Hydrogen in a spherical cavity with a screening cloud and a Neumann wall: Temple and Lehmann bounds

In atomic units, H = −½∇² − 1/r + 0.3 − 0.004r² acts in the 3D continuum region r < 5, with ∂ψ/∂r = 0 at r = 5. The terms after the first two are the potential of a uniform cloud of charge −1 that fills the ball. Enclose E, the lowest level with ℓ = 1. Levels are counted within that sector.

Bounds, including intermediate ones, are rounded outwards (lower ones down, upper ones up). Gaps and percentages come from the printed numbers.

If E < ρ ≤ E₂, the second level, then (H − E)(H − ρ) ≥ 0. That gives Temple's E ≥ ⟨H⟩ − variance/(ρ − ⟨H⟩) whenever ⟨H⟩ < ρ. A polynomial with one node whose local energy Hψ/ψ is proved to exceed 0.523 shows that E₂ does too. Rounding down, take ρ = 0.52.

Put r = 5x and write the radial function as r f(x). On 0 < x < 1,
  Hf = [−x f″ − 4f′ − (10 − 15x + 5x³)f]/(50x).
The measure is x⁴ dx, and f needs f′(1) = −f(1). The first three basis functions are
  f₁ = 2 − x,  Hf₁ = −(8/25)/x + 4/5 − (3/10)x − (1/5)x² + (1/10)x³
  f₂ = 3x − 2x²,  Hf₂ = −(6/25)/x − 1/5 + (13/10)x − (3/5)x² − (3/10)x³ + (1/5)x⁴
  f₃ = 4x² − 3x³,  Hf₃ = −4/5 + (7/25)x + (9/5)x² − (9/10)x³ − (2/5)x⁴ + (3/10)x⁵
i, j | ⟨fᵢ, fⱼ⟩ | ⟨fᵢ, Hfⱼ⟩ | ⟨Hfᵢ, Hfⱼ⟩
1, 1 | 29/105 | 481/31500 | 769/495000
1, 2 | 1/4 | 241/15750 | 15289/6930000
2, 2 | 29/126 | 1993/115500 | 87929/22522500
1, 3 | 19/84 | 41/2772 | 1081061/450450000
2, 3 | 19/90 | 279/15400 | 282959/56306250
3, 3 | 97/495 | 277/13650 | 7619/1023750

Alone, f₁ has ⟨H⟩ = 481/8700 ≈ 0.05529 and variance 0.002568. Subtracting 0.002568/0.4647 ≈ 0.00553 gives E ≥ 0.04976.
The 2×2 secular equation 2330625ε² − 1374110ε + 64067 = 0 has roots 0.051044 and 0.53855 (rounded up), so E ≤ 0.051044. Lehmann's vector, which maximizes the Temple bound, is near
  f = f₁ + f₂ = 2 + 2x − 2x²,
  Hf = −(14/25)/x + 3/5 + x − (4/5)x² − (1/5)x³ + (1/5)x⁴,
with ⟨H⟩ = 10937/174350 ≈ 0.06273 and variance 0.005873. Subtracting 0.005873/0.4573 ≈ 0.01284 gives E ≥ 0.0498.
The 3×3 secular equation ε³ − 2.06353ε² + 0.881082ε − 0.0392638 ≈ 0 has roots 0.050358, 0.52336 and 1.4899 (rounded up), so E ≤ 0.050358. Lehmann's vector is near
  f = 3f₁ − 3f₂ + f₃ = 6 − 12x + 10x² − 3x³,
  Hf = −(6/25)/x + 11/5 − (113/25)x + 3x² + (3/10)x³ − x⁴ + (3/10)x⁵,
with ⟨H⟩ = 79437/1547650 ≈ 0.051327 and variance 5.567e-4. Subtracting 5.567e-4/0.4687 ≈ 0.001188 gives E ≥ 0.05013.

More polynomials close the gap, which is given relative to Δ = E₂ − E ≈ 0.473:
functions | Ritz upper | Temple with Ritz's vector | Lehmann lower | gap/Δ | seconds
1 | 0.0553 | 0.0497 | 0.0497 | 0.012 | 0.001
2 | 0.0511 | 0.0487 | 0.0498 | 0.0027 | 0.002
3 | 0.05036 | 0.05011 | 0.05015 | 4.4e-4 | 0.004
4 | 0.050325 | 0.050307 | 0.050309 | 3.4e-5 | 0.007
6 | 0.0503233706 | 0.0503233591 | 0.0503233611 | 2.0e-8 | 0.01

At ρ = 0.52, raising the lower bound from 0.05015 to 0.0503233611 closes 83% of the 3-function gap.

Local-energy bounds on the lowest level at four values of ℓ:
ℓ | lower | upper
0 | −0.22133 | −0.22132
1 | 0.05032 | 0.05033
2 | 0.20265 | 0.20266
3 | 0.39296 | 0.39297
So E lies above the lowest level of ℓ = 0, and below every level of ℓ = 2 and 3.